The dipole moment μ_z of nitrite from energy bounds alone

Nitrite, NO₂⁻, lies in the yz plane, with z pointing from N along the bisector of its two equal bonds. It has N–O = 1.26 Å and ∠ONO = 116°. Ĥ is the Coulomb Hamiltonian of 14 electrons (10 more are frozen) in 10 orbitals: 4a₁² 5a₁² 3b₂² 1b₁² 4b₂² 1a₂² 6a₁² of Hartree–Fock (RHF) in aug-cc-pVDZ, and the 3 virtual combinations closest to the STO-3G space. Its rounded integrals define a finite-basis problem, not the continuum one. Energies are in mEh, with totals counted from E(RHF) = −204.120 Eh. The Fock levels are 4a₁ −623 (67% on O), 5a₁ −435 (56% on O), 3b₂ −430 (78% on O), 1b₁ −388 (58% on O), 4b₂ −213 (100% on O), 1a₂ −189 (100% on O), 6a₁ −161 (66% on O), 2b₁ 433 (58% on N), 7a₁ 905 (52% on O) and 5b₂ 955 (54% on N). Percentages are uncertified weights of orbitals on sets of like atoms and, below, of vectors in excitations i → a of the RHF determinant (only the largest are listed).

ψ is the lowest of 1294 ¹A₁ states (in C₂v), and A is the dipole moment μ_z, Σqz over all charges q, about the centre of nuclear charge (in D). Operators are projected on these states. Enclose ⟨A⟩ in ψ from the concavity of the lowest energy of Ĥ + λA, using a sharp floor under the second level and these trial states, found anew at each λ in fixed orbitals: Ritz vectors in the Hartree–Fock determinant's Krylov spaces. Bounds are rounded outwards. Widths are taken from the printed bounds; other table entries, intermediate steps and diagnostics use unrounded values.

As exceptions, the worked example's bounds on ⟨A⟩, its δ, each λ* and ratios quoted in the text come from the printed numbers. The Ritz bound U is rounded up, and Temple's L down.

Shell by shell, RHF gives 0.606 (frozen electrons) − 2×0.077 (4a₁) + 2×1.068 (5a₁) − 2×0.902 (3b₂) + 2×0.240 (1b₁) − 2×0.643 (4b₂) − 2×0.825 (1a₂) + 2×0.501 (6a₁) ≈ −0.67. A's spectrum lies between A₋ = −12.8 and A₊ = 13.7. With ψ as a trial state, the lowest ¹A₁ level of Ĥ + λ(A + 0.7) obeys E₀(λ) ≤ E₀(0) + λ(⟨A⟩ + 0.7). So ⟨A⟩ is enclosed by a Ritz bound U ≥ E₀(0) and Temple's L = E − σ²/(β − E) ≤ E₀(±λ), where E and σ are a trial state's mean energy and spread. β is the second level (at λ = 0, 86% 6a₁² → 2b₁²) rounded down, and is proved by an untimed Cholesky factorization after lifting the lowest state. λ is in mEh per D.

Krylov 6 (6 functions) has U = −108.55. At λ = 20, L = −105.553 − 34.280²/(279 + 105.553) ≈ −108.61, so ⟨A⟩ ≥ −0.7 + (−108.61 + 108.55)/20 ≈ −0.71. At λ = −20, L = −118.221 − 44.702²/(263 + 118.221) ≈ −123.47, so ⟨A⟩ ≤ −0.7 + (−108.55 + 123.47)/20 ≈ 0.05.
λ | E | σ | β | L | ⟨A⟩
−100 | −225.05 | 75.0 | 10 | −248.97 | ≤ 0.71
−50 | −145.42 | 55.2 | 195 | −154.39 | ≤ 0.22
−20 | −118.22 | 44.7 | 263 | −123.47 | ≤ 0.05
−10 | −112.55 | 41.4 | 276 | −116.97 | ≤ 0.15
−5 | −110.34 | 39.9 | 280 | −114.42 | ≤ 0.48
0 | −108.56 | 38.4 | 283 | −112.33 | –
5 | −107.19 | 37.1 | 284 | −110.71 | ≥ −1.14
10 | −106.23 | 35.9 | 284 | −109.54 | ≥ −0.80
20 | −105.55 | 34.3 | 279 | −108.61 | ≥ −0.71
50 | −113.23 | 37.3 | 236 | −117.21 | ≥ −0.88
100 | −157.83 | 70.5 | 79 | −178.85 | ≥ −1.41

Summed over excited states, the uncertified curvature −E₀″(0) is χ = 2×0.958²/446 (60% 1b₁ → 2b₁) + 2×0.945²/965 (21% 4a₁ → 7a₁) + 2×0.834²/998 (18% 5a₁² → 2b₁²) + 2×1.87²/1131 (33% 3b₂ → 5b₂) + … ≈ 0.0169. If the uncertainty δ = U − L(0) = 3.78 and χ stayed constant, ±λ would give a width of 2δ/λ + χλ, which is least, 0.71, at λ* = √(7.56/0.0169) ≈ 21. Of the actual 0.76, rounding aside, about 45% comes from curvature, 41% from the errors of L and the rest from the error of U. Upper bounds E cannot replace L: doing so at λ = ±1 would claim [−0.3927, −0.3760], and miss the true −0.3703.

For each trial space, trying round λ in a range set by λ*, the excitation gap and A's spread, and with the width in units of 0.302, the distance from RHF's −0.672 to the uncertified true −0.370:
trial | dimension | ms each | δ | λ* | best λ tried | lower | upper | width
RHF | 1 | <0.1 | 640 | 280 | ±50 | A₋ | A₊ | 88
Krylov 2 | 2 | 8 | 96 | 110 | ±50 | −3.6 | 2.6 | 21
Krylov 4 | 4 | 15 | 16 | 44 | ±50 | −1.2 | 0.7 | 6.3
Krylov 6 | 6 | 20 | 3.8 | 21 | ±20 | −0.71 | 0.05 | 2.5
Krylov 8 | 8 | 24 | 0.90 | 10 | ±10 | −0.54 | −0.18 | 1.2
Krylov 12 | 12 | 30 | 0.0092 | 1.0 | ±1 | −0.389 | −0.352 | 0.12
Krylov 16 | 16 | 37 | 0.00019 | 0.15 | ±0.2 | −0.3730 | −0.3676 | 0.018

From Krylov 6 to Krylov 16, δ shrinks 20000-fold and the width 140-fold. The RHF value, −0.67189, is first excluded by Krylov 8, and Krylov 16 proves that correlation in this space raises ⟨A⟩ by 0.2988 to 0.3043 D. ⟨A⟩ is negative, as Krylov 8 is the first to prove. Of the uncertified shift, 0.302, changes of occupation (chiefly 1b₁ −0.036, 1a₂ −0.051, 2b₁ +0.093, 7a₁ +0.033 and 5b₂ +0.030) supply 0.161. The other 0.141 is off-diagonal, A_pq times the density matrix, with its largest term from 1b₁–2b₁ (2×1.52×0.0856 ≈ 0.26).

Varying N–O, with new orbitals but λ kept near its best value above, Krylov 16 gives:
N–O | RHF value | β − U | δ | λ | lower | upper
1.10 Å | −0.35 | 528 | 5.9×10⁻⁵ | ±0.1 | −0.1535 | −0.1511
1.26 Å | −0.67 | 393 | 0.00019 | ±0.2 | −0.3730 | −0.3676
1.50 Å | −1.05 | 257 | 0.0067 | ±0.5 | −0.652 | −0.611
1.70 Å | −1.15 | 170 | 0.15 | ±1 | −0.94 | −0.59
2.00 Å | −0.39 | 88 | 3.9 | ±1 | −4.4 | 3.5

So ⟨A⟩ falls at each step up to 1.50 Å.